Moment hierarchy for the spin-1/2 Heisenberg model on the triangle-decorated martini lattice, J = (0.5, 1, 0.4, 0.2, 1)

Spins 1/2 sit on the infinite martini lattice with an extra site joined to both ends of every bond. Its 2D cell has ten sites (A1 to A3, B, C1 to C3, D1 to D3), and B(0,−1) is B shifted by (0,−1) cells. Each cell's 18 bonds form five symmetry classes:
class 1, J₁ = 0.5: A1–A2, A1–A3, A2–A3 (original bonds, making triangles)
class 2, J₂ = 1: A1–C1, A1–C3, A2–C1, A2–C2, A3–C2, A3–C3 (making hexagons)
class 3, J₃ = 0.4: A1–B(0,−1), A2–B, A3–B(−1,0) (original bonds, making three-arm stars)
class 4, J₄ = 0.2: A1–D3(0,−1), A2–D1, A3–D2 (making dimers)
class 5, J₅ = 1: B–D1, B–D2(1,0), B–D3 (making three-arm stars)
H = Σ J Sᵢ·Sⱼ counts each bond once, with ħ = 1. Bound the ground-state energy per site, e.

Bounds and proved ranges are rounded outwards (lower ends down, upper ends up), and a tiny safety margin can shift even round values. Gaps and percentages come from the printed numbers.

Let c₁, c₂, c₃, c₄, c₅ be the means of ⟨S·S⟩ over each class. Then e = 0.15 c₁ + 0.6 c₂ + 0.12 c₃ + 0.06 c₄ + 0.3 c₅. Adding angular momenta shows 2c₂ ≥ −1 on a two-arm star (A1, C1, C3), 3c₅ ≥ −5/4 on a three-arm star (B, D1, D3, D2(1,0)), 2c₂ + c₃ ≥ −5/4 on a three-arm star (A1, C1, C3, B(0,−1)), c₃ + c₄ + c₅ ≥ −3/4 on a triangle (A2, B, D1) and c₁ + 2c₂ ≥ −3/4 on a triangle (A1, A2, C1). Multiplying by 0.09, 0.08, 0.06, 0.06 and 0.15 and summing gives e ≥ −0.4225.

Any state bounds e from above. These repeat a unit along the given cell vectors, perhaps with commuting or disjoint gates on top, so that interval arithmetic can evaluate them on the infinite lattice.
optimized unit | repeated by | e ≤
ten unentangled spins | (1,0) (0,1) | −0.2024
ten spins with 18 commuting gates exp(−iθSᶻSᶻ), one a bond, in local axes | (1,0) (0,1) | −0.3483
one 10-site cluster | (1,0) (0,1) | −0.3764
one 10-site cluster joined by one 4-site gate | (1,0) (0,1) | −0.3773

The matrix ⟨P†Q⟩ over any list of operators is positive semidefinite in every state. A ground state averaged over symmetries keeps its energy, so entries can be equated under translations and 6 point operations, and many vanish or coincide by spin symmetries and time reversal. Optimizing over the remaining entries, or moments, is a semidefinite program, whose dual certificate is verified in interval arithmetic. Lists are centred on A1, B, C1 and D1, with 1 included, and reach is the sum of an operator's sites' distances from the centre, in bonds. For example, with A1, A2, C1 as sites 0 to 2, the matrix's real part, summed over components, includes
P \ Q | S₀ | S₁ | S₂ | iS₀×S₁ | iS₀×S₂
S₀ | 3/4 | c₁ | c₂ | −c₁ | −c₂
S₁ | c₁ | 3/4 | c₂ | c₁ | 0
S₂ | c₂ | c₂ | 3/4 | 0 | c₂
iS₀×S₁ | −c₁ | c₁ | 0 | 3/8 − (1/2)c₁ | (1/2)c₂
iS₀×S₂ | −c₂ | 0 | c₂ | (1/2)c₂ | 3/8 − (1/2)c₂

rung | operators added (how many at each centre) | moments | e ≥ | relative gap to −0.3773 | uncertified c₁, c₂, c₃, c₄, c₅ | seconds
1 | Sᵢ to reach 1 (7+7+3+3) | 14 | −0.6076 | 61% | 0.75, −0.75, −0.75, 0.75, −0.75 | <0.1
2 | Sᵢ to reach 3 (32+34+20+24) | 107 | −0.6076 | 61% | 0.75, −0.75, −0.75, 0.75, −0.75 | <0.1
3 | Sᵢ·Sⱼ on bonds to reach 4 (24+30+15+16) | 203 | −0.4279 | 13% | 0.25, −0.50, −0.10, −0.09, −0.50 | <0.1
4 | Sᵢ×Sⱼ on bonds to reach 4 (24+30+15+16) | 391 | −0.3891 | 3.1% | 0.17, −0.46, −0.15, 0.04, −0.41 | 0.2
5 | rank-2 SᵢSⱼ on bonds to reach 4 (24+30+15+16) | 391 | −0.3885 | 3.0% | 0.18, −0.46, −0.15, 0.04, −0.41 | 0.2
6 | products of spins two steps apart to reach 2 (60+72+21+24) | 932 | −0.3804 | 0.82% | 0.18, −0.46, −0.08, −0.01, −0.41 | 0.7
7 | three-spin products to reach 2 (60+60+4+4) | 1242 | −0.3789 | 0.42% | 0.18, −0.46, −0.06, 0.01, −0.41 | 2
8 | products of spins two steps apart to reach 3 (102+108+39+48); three-spin products to reach 4 (168+156+64+68) | 4288 | −0.3785 | 0.32% | 0.18, −0.46, −0.06, 0.01, −0.41 | 24
Rank 2 is the symmetric traceless part of the tensor product, and pairs two steps apart get all three products. Three-spin products live on connected triples, as Sᵢ(Sⱼ·Sₖ) and Sᵢ·(Sⱼ×Sₖ). The levels of a three-arm star require 3c₅ ≥ −1.25, but rungs 1, 2 and 3 have −2.25, −2.25 and −1.50. Rung 4 has −1.23.

Starting from rung 7's −0.3789, each group of operators is either dropped or extended by one shell, and the extensions' gains were used to choose rung 8:
operators | e ≥ if dropped | next reach (how many) | moments | e ≥ if extended
Sᵢ | −0.3794 | 4 (58+58+40+42) | 1998 | −0.3789
Sᵢ·Sⱼ on bonds | −0.3789 | 5 (40+48+25+30) | 1496 | −0.3789
Sᵢ×Sⱼ on bonds | −0.3794 | 5 (40+48+25+30) | 1748 | −0.3788
rank-2 SᵢSⱼ on bonds | −0.3789 | 5 (40+48+25+30) | 2002 | −0.3789
products of spins two steps apart | −0.3795 | 3 (102+108+39+48) | 1778 | −0.3787
three-spin products | −0.3804 | 3 (108+108+36+36) | 1539 | −0.3788
Dropping three-spin products costs most, 0.0015 or 94% of that rung's gap. Adding Sᵢ·Sⱼ on bonds gained 0.1797 at first, but none of that is lost by dropping them now.

Rung 8 raises the −0.4225 worked out above to −0.3785, with a separate certificate that isn't printed. So −0.3785 ≤ e ≤ −0.3773. Diagonalizing 20 sites with periods (1,0) (1,−2) gives an uncertified −0.3785. Minimizing and maximizing a mean under rung 7 and e ≤ −0.3773 bounds it too.
symmetry-averaged mean | rung 8, uncertified | best trial state | proved range
c₁ | 0.185 | 0.186 | 0.157 to 0.208
c₂ | −0.462 | −0.463 | −0.467 to −0.451
c₃ | −0.056 | −0.035 | not run
c₄ | 0.006 | 0.005 | not run
c₅ | −0.410 | −0.413 | −0.416 to −0.393
S·S on A1–C2 (2 steps) | −0.193 | not run | −0.231 to −0.156
S·S on A1–A2(0,−1) (2 steps) | 0.013 | not run | −0.068 to 0.091
S·S on A1–C2(0,−1) (3 steps) | −0.013 | not run | −0.100 to 0.080
S·S on A1–A2(−1,0) (3 steps) | 0.010 | not run | not run
S·S on A1–A1(1,0) (4 steps) | 0.011 | not run | not run

At other values of J₄, rung 7 and a state with commuting gates, its repeating unit and angles chosen afresh for each row, give these bounds, beside some of the rung's uncertified means:
J₄ | e ≥ | e ≤ | relative gap | c₄ | S·S on A1–C2
−0.4 | −0.3998 | −0.3742 | 6.8% | 0.17 | −0.17
−0.2 | −0.3903 | −0.3639 | 7.3% | 0.15 | −0.18
0 | −0.3827 | −0.3540 | 8.1% | 0.10 | −0.19
0.4 | −0.3828 | −0.3501 | 9.3% | −0.13 | −0.18
0.6 | −0.3942 | −0.3616 | 9.0% | −0.25 | −0.17
1 | −0.4340 | −0.3997 | 8.6% | −0.40 | −0.12